Sturmian bounds for H₅⁴⁺ as an uneven chain

Nuclei 1–5, each of charge 1, are fixed on the z axis at 0, 0.8, 2, 3.6 and 4.8. An electron in ℝ³, at distances r₁, …, r₅ from them, has H = −½Δ − 1/r₁ − … − 1/r₅ in atomic units. We enclose its ground energy E.

Bounds are rounded outwards (lower ones down, upper ones up), and the ratios Mv/v up for E's lower bound and down for its upper one. Gaps and percentages of −E come from the printed bounds.

The point group is C∞v, and no two sites are equivalent. The table gives the distances Rᵢⱼ, the potential of the other charges Zⱼ, and ⟨H⟩ (rounded up) in each nucleus's own 1s orbital. Distances, overlaps and matrices are shown rounded, but used unrounded.
site | to 1 | to 2 | to 3 | to 4 | to 5 | Σ Zⱼ/Rᵢⱼ | 1s energy
1 | 0 | 0.8 | 2 | 3.6 | 4.8 | 2.24 | −2.25
2 | 0.8 | 0 | 1.2 | 2.8 | 4 | 2.69 | −2.56
3 | 2 | 1.2 | 0 | 1.6 | 2.8 | 2.32 | −2.55
4 | 3.6 | 2.8 | 1.6 | 0 | 1.2 | 2.09 | −2.35
5 | 4.8 | 4 | 2.8 | 1.2 | 0 | 1.65 | −1.97
Site 2 gives E ≤ −2.56, and merging all 5 units of charge gives E ≥ −12.5.

In the inner product of −½Δ + k²/2, k/rᵢ = Σₙ Pᵢₙ/n, where Pᵢₙ projects on the n² Sturmians of shell n about site i (hydrogen orbitals, all with exponent k). So H ≥ −k²/2 exactly when K = Σ ZᵢPᵢₙ/n is at most k (Birman–Schwinger). Past shell N, replacing 1/n by 1/(N+1) raises K and gives a lower bound on E, while replacing it by 0 gives an upper bound. As Σₙ Pᵢₙ = 1, either leaves a finite matrix.

For N = 1, K ≤ 2.5 + ½Σ ZᵢPᵢ₁, and that sum's nonzero eigenvalues are those of Mᵢⱼ = S(Rᵢⱼ)Zⱼ, with the overlap S(R) = (1+kR)e^(−kR). For a positive v, the top one lies between the least and greatest (Mv)ᵢ/vᵢ (Collatz–Wielandt). At k = 3.2, S(0.8) = 0.275, S(1.2) = 0.104, S(1.6) = 0.037, S(2) = 0.012, S(2.8) = 0.0013 and the rest are under 0.0005. Here are M and a v:
M | 1 | 2 | 3 | 4 | 5 | v | Mv/v
1 | 1 | 0.275 | 0.012 | <0.001 | <0.001 | 1 | 1.288
2 | 0.275 | 1 | 0.104 | 0.001 | <0.001 | 1 | 1.381
3 | 0.012 | 0.104 | 1 | 0.037 | 0.001 | 1 | 1.155
4 | <0.001 | 0.001 | 0.037 | 1 | 0.104 | 1 | 1.143
5 | <0.001 | <0.001 | 0.001 | 0.104 | 1 | 1 | 1.106
So K ≤ 2.5 + 1.381/2 ≤ 3.2, and E ≥ −5.12.
For the upper bound, K ≥ Σ ZᵢPᵢ₁. At k = 1.75, S(0.8) = 0.592, S(1.2) = 0.380, S(1.6) = 0.231, S(2) = 0.136, S(2.8) = 0.044, S(3.6) = 0.013, S(4) = 0.0073 and S(4.8) = 0.0021. Here are M and a v:
M | 1 | 2 | 3 | 4 | 5 | v | Mv/v
1 | 1 | 0.592 | 0.136 | 0.013 | 0.002 | 5 | 1.824
2 | 0.592 | 1 | 0.380 | 0.044 | 0.007 | 6 | 1.762
3 | 0.136 | 0.380 | 1 | 0.231 | 0.044 | 4 | 1.865
4 | 0.013 | 0.044 | 0.231 | 1 | 0.380 | 2 | 1.817
5 | 0.002 | 0.007 | 0.044 | 0.380 | 1 | 1 | 1.989
So K reaches 1.762 ≥ 1.75, and E ≤ −1.53125.

More shells, with k tuned, give these bounds in interval arithmetic. Only functions invariant under C∞v are needed, as the ground state is positive.
N | functions | tail 5/(N+1) | lower | upper | gap/(−E) | time
1 | 5 | 5/2 | −4.98 | −1.59 | 116% | 20 ms
2 | 15 | 5/3 | −3.63 | −2.09 | 53% | 20 ms
3 | 30 | 5/4 | −3.22 | −2.44 | 27% | 20 ms
4 | 50 | 1 | −3.06 | −2.64 | 14% | 20 ms
6 | 105 | 5/7 | −2.96 | −2.83 | 4.4% | 30 ms
8 | 180 | 5/9 | −2.938 | −2.892 | 1.6% | 40 ms
12 | 390 | 5/13 | −2.928 | −2.916 | 0.41% | 0.1 s
16 | 680 | 5/17 | −2.9258 | −2.9211 | 0.16% | 0.3 s
20 | 1050 | 5/21 | −2.9251 | −2.9226 | 0.086% | 0.8 s
From N = 12 to 20 the gap falls like N^−3.1. The upper bound passes site 2's −2.56 by N = 4. An uncertified Ritz calculation in 251 Gaussians gives −2.9242.

A cut only misprices the weight beyond it. Here, uncertified, are the N = 20 trial state's weights ⟨Pᵢₙ⟩ in percent, the Gaussians' ⟨1/rᵢ⟩ = −∂E/∂Zᵢ, and the same derivative of the N = 2 lower bound.
site | n=1 | 2 | 3 | 4 | 5 | 6 | 7 | 8 | n>8 | ⟨1/rᵢ⟩ | at N=2
1 | 28.0 | 34.0 | 21.5 | 8.9 | 3.7 | 1.5 | 0.7 | 0.4 | 1.3 | 0.914 | 1.60
2 | 59.4 | 25.0 | 10.9 | 2.0 | 1.2 | 0.5 | 0.3 | 0.2 | 0.5 | 1.26 | 1.85
3 | 37.0 | 31.3 | 21.1 | 4.9 | 3.1 | 0.7 | 0.6 | 0.4 | 0.9 | 1.01 | 1.01
4 | 5.1 | 9.4 | 20.0 | 25.0 | 18.5 | 8.7 | 4.3 | 2.7 | 6.3 | 0.481 | 0.747
5 | 0.6 | 2.2 | 5.9 | 12.0 | 19.4 | 21.3 | 14.4 | 7.6 | 16.6 | 0.303 | 0.738
So ⟨−½Δ⟩ ≈ −2.924 + 0.914 + 1.26 + 1.01 + 0.481 + 0.303 ≈ 1.0. Cutting only some sites from 16 shells to 2 drops the lower bound from −2.926 to −3.225 for {5} (10% of −E), −3.113 for {4} (6.4%), −2.975 for {1} (1.7%), −2.954 for {3} (0.96%) and −2.941 for {2} (0.51%).

Multiplying every length by t, at N = 16, with the nuclear repulsion U ≥ 5.492/t:
t | E | gap/(−E) | E + U at least
0.25 | [−6.5766, −6.5751] | 0.023% | 15.3
0.5 | [−4.5030, −4.5007] | 0.051% | 6.48
0.75 | [−3.5127, −3.5093] | 0.097% | 3.80
1 | [−2.9258, −2.9211] | 0.16% | 2.56
1.25 | [−2.5339, −2.5274] | 0.26% | 1.85
1.5 | [−2.2516, −2.2430] | 0.38% | 1.40
2 | [−1.869, −1.855] | 0.75% | 0.877
E rises with t (Lieb–Simon), so each row's lower bound holds out to the next, starting from −12.5 at t = 0. That keeps E + U above hydrogen's −0.5 for all t ≤ 2.